Temple and Schur bounds for Ni₄ as a square

All 4 sites are Ni²⁺ (s = 1). H = Σ J Sᵢ·Sⱼ over 4 bonds (model values, cm⁻¹):
J = 5 on 1–2, 3–4
J = 4 on 1–4
J = 3 on 2–3
Bound E(S), the lowest energy of total spin S, and find the ground state's spin.

Bounds are rounded outwards (lower ones down, upper ones up), and the terms of Schur's sum are rounded up. Errors and differences come from the printed numbers.

With S(…) summing spins, H is H₀ = 4 S(1,3)·S(2,4) plus V = S₁·S₂ − S₂·S₃ + S₃·S₄. If S(1,3) and S(2,4) have spins a and b, H₀ has Kambe's levels ε = −2 a(a+1) − 2 b(b+1) + 2 S(S+1). Piece by piece,
  S₁·S₂ ≥ −1×(1 + 1) = −2
  −S₂·S₃ ≥ −1×1 = −1
  S₃·S₄ ≥ −1×(1 + 1) = −2
So V ≥ −2 − 1 − 2 = −5.

By Weyl, a sector's nth level is at least its nth ε − 5; ρ is this bound for n = 2. Its first Kambe state has ⟨H⟩ = η ≥ E, where each bond of V adds J × projection factors × the dot product of the groups it joins. V's squared elements w to other states follow from 6j symbols, and only nonzero ones are listed. Temple gives E ≥ η − Σw/(ρ − η) if η < ρ. The Schur complement gives E ≥ L if L < ρ and Σ w/(ε − 5 − L) ≤ η − L.

S = 0, 3 multiplets: (a, b) = (2, 2) at ε = −24, (1, 1) at −8, (0, 0) at 0.
  η = −24 + 1×(1/2)×(1/2)×(−6) − 1×(1/2)×(1/2)×(−6) + 1×(1/2)×(1/2)×(−6) = −25.5, and ρ = −13.
  To (1, 1) at −8: w = (1 + 1 + 1)²×5/12 = 3.75
  Temple: E ≥ −25.5 − 3.75/12.5 ≥ −25.800.
  Schur: L = −25.794 works, as 3.75/12.794 ≤ 0.2932 ≤ 0.294.

S = 1, 6 multiplets: (a, b) = (2, 2) at ε = −20, (1, 2) at −12, (2, 1) at −12, (1, 1) at −4, …
  η = −20 + 1×(1/2)×(1/2)×(−5) − 1×(1/2)×(1/2)×(−5) + 1×(1/2)×(1/2)×(−5) = −21.25, and ρ = −17.
  To (1, 2) at −12: w = (1 + 1 − 1)²×3/16 = 0.1875
  To (2, 1) at −12: w = (1 − 1 − 1)²×3/16 = 0.1875
  To (1, 1) at −4: w = (1 + 1 + 1)²×5/16 = 2.8125
  Temple: E ≥ −21.25 − 3.1875/4.25 ≥ −22.000.
  Schur: L = −21.557 works, as 0.1875/4.557 + 0.1875/4.557 + 2.8125/12.557 ≤ 0.0412 + 0.0412 + 0.224 = 0.3064 ≤ 0.307.

Diagonalization certifies −25.7238 ≤ E(0) ≤ −25.7237. Errors from that upper end, relative to η − E ≈ −25.5 + 25.7237 = 0.2237, with Schur and Ritz keeping the lowest Kambe states exactly:
  Weyl: ≥ −29 (1465%)
  Temple: ≥ −25.800 (34%)
  1 state: ≥ −25.794 (31%), ≤ −25.5 (100%)
  2 states: ≥ −25.7253 (0.72%), ≤ −25.7177 (2.7%)

For other spins Weyl gives E(2) ≥ −17 from (2, 2), E(3) ≥ −5 from (2, 2), E(4) ≥ 11 from (2, 2). So S = 0 is lowest, by between −21.557 + 25.7237 = 4.1667 and −21.25 + 25.7238 = 4.4738 cm⁻¹.